¹⁰Li in Elliott's model with Majorana exchange, spin–orbit coupling and pairing: Casimir bounds

¹⁰Li is modelled as one proton and five neutrons in the p shell, a finite basis of three oscillator orbitals, outside ⁴He. In MeV,
H = −0.2 Q·Q − M − 2 Σl·s − 0.2 P,
where Q = Σ √(16π/5) r²Y₂ is Elliott's quadrupole operator within the shell (oscillator length 1), M sums the exchange of positions over all pairs, Σl·s is the spin–orbit coupling, and P is isovector pairing, which has the eigenvalue 3 on one fully coherent L = S = 0 pair. Bound the ground-state energy E.

After allowing for any numerical error, bounds are rounded outwards (lower ones down, upper ones up). Gaps come from the printed numbers.

E is at least the sum of the terms' separate minima, which group theory bounds. Q·Q = 4C − 3L(L + 1) ≤ 4C, with the SU(3) Casimir C = λ² + μ² + λμ + 3λ + 3μ. The orbital symmetry is a Young diagram of 6 boxes, with at most four columns (for the four spin–isospin states), the first two holding at least 5. Its greatest C comes from giving its rows to orbitals (n_z, n_x, n_y) in an extreme order, with λ = Σ(n_z − n_x) and μ = Σ(n_x − n_y). For [3 2 1],
3·(1,0,0) + 2·(0,1,0) + (0,0,1) = (3, 2, 1), so (λ, μ) = (1, 1) and C = 9.
M is fixed by the diagram, as pairs in a row minus pairs in a column: 4 − 4 = 0.
The two diagrams are:
diagram | quanta | (λ, μ) | C | M | −0.8 C − M
[3 2 1] | (3, 2, 1) | (1, 1) | 9 | 0 | −7.2
[2 2 2] | 2·(1,0,0) + 2·(0,1,0) + 2·(0,0,1) = (2, 2, 2) | (0, 0) | 0 | −3 | 3

Next, l·s is 1/2 in p3/2 and −1 in p1/2. Filling in that order with protons and with neutrons, Σl·s ≤ [1·(1/2)] + [4·(1/2) + 1·(−1)] = 3/2. The SO(5) quasi-spin Casimir gives P = (6 − v)(12 − v)/8 + [t(t + 1) − T(T + 1)]/2, when v nucleons of isospin t are unpaired. For T ≥ 2, its greatest values are 3 at (v, t, T) = (0, 0, 3), 3 at (2, 1, 2) and 2 at (2, 0, 2). Together, E ≥ −7.2 − 2·(3/2) − 0.2·3 = −10.8 MeV.

The density-matrix conditions DQG (⟨O†O⟩ ≥ 0 for O quadratic in the nucleon operators) and T1, T2 (⟨O†O + OO†⟩ ≥ 0 for cubic O), averaged over isospin with ⟨T²⟩ ≥ 6, treat the terms together. The caps Q·Q ≤ 36, M ≤ 0, Σl·s ≤ 3/2 and P ≤ 3 can be added to them. Gaps to the best upper bound are shares of the quadrupole energy's cap, 7.2 MeV, and the relaxations' means are uncertified.
method | bound | gap | ⟨Q·Q⟩ | ⟨M⟩ | ⟨Σl·s⟩ | ⟨P⟩ | time
separate minima | ≥ −10.80 | 33% | – | – | – | – | –
DQG | ≥ −18.94 | 146% | 70.78 | 2.91 | 0.34 | 5.96 | 30 ms
DQG, caps | ≥ −10.23 | 25% | 33.56 | 0.00 | 1.46 | 3.00 | 30 ms
DQG, T1, T2 | ≥ −15.63 | 100% | 55.05 | 1.63 | 0.92 | 5.65 | 80 ms
DQG, T1, T2, caps | ≥ −10.13 | 24% | 33.34 | 0.00 | 1.43 | 3.00 | 80 ms
Hartree–Fock | ≤ −7.61 | – | 21.21 | 0 | 1.44 | 2.50 | 70 ms
diagonalization | ≤ −8.43 | – | 28.55 | −0.08 | 1.14 | 2.62 | 7 ms

The DQG optimum exceeds Q·Q's cap by 34.78, M's cap by 2.91 and P's cap by 2.96. Adding one cap alone raises its bound to −12.16 for Q·Q, −11.19 for M and −18.01 for P, and the other changes nothing to these digits. With T1 and T2, the optimum exceeds Q·Q's cap by 19.05, M's cap by 1.63 and P's cap by 2.65. Bounding only the mean of T² admits states of lower isospin, for which these caps needn't hold. In the best trial state, the terms fall short of their caps by 0.2·(36 − 28.55) ≈ 1.49 MeV (Q·Q), 1·(0 − (−0.08)) ≈ 0.08 MeV (M), 2·(1.5 − 1.14) ≈ 0.72 MeV (Σl·s) and 0.2·(3 − 2.62) ≈ 0.08 MeV (P). In all, −10.13 ≤ E ≤ −8.43 MeV, with the lower bound from the row for DQG, T1, T2 and caps, whose own certificate isn't printed. Any other diagram raises the separate minima by at least 10.2, and E is at most 2.37 above them, so the ground state has weight at least 1 − 2.37/10.2 ≥ 0.76 in [3 2 1].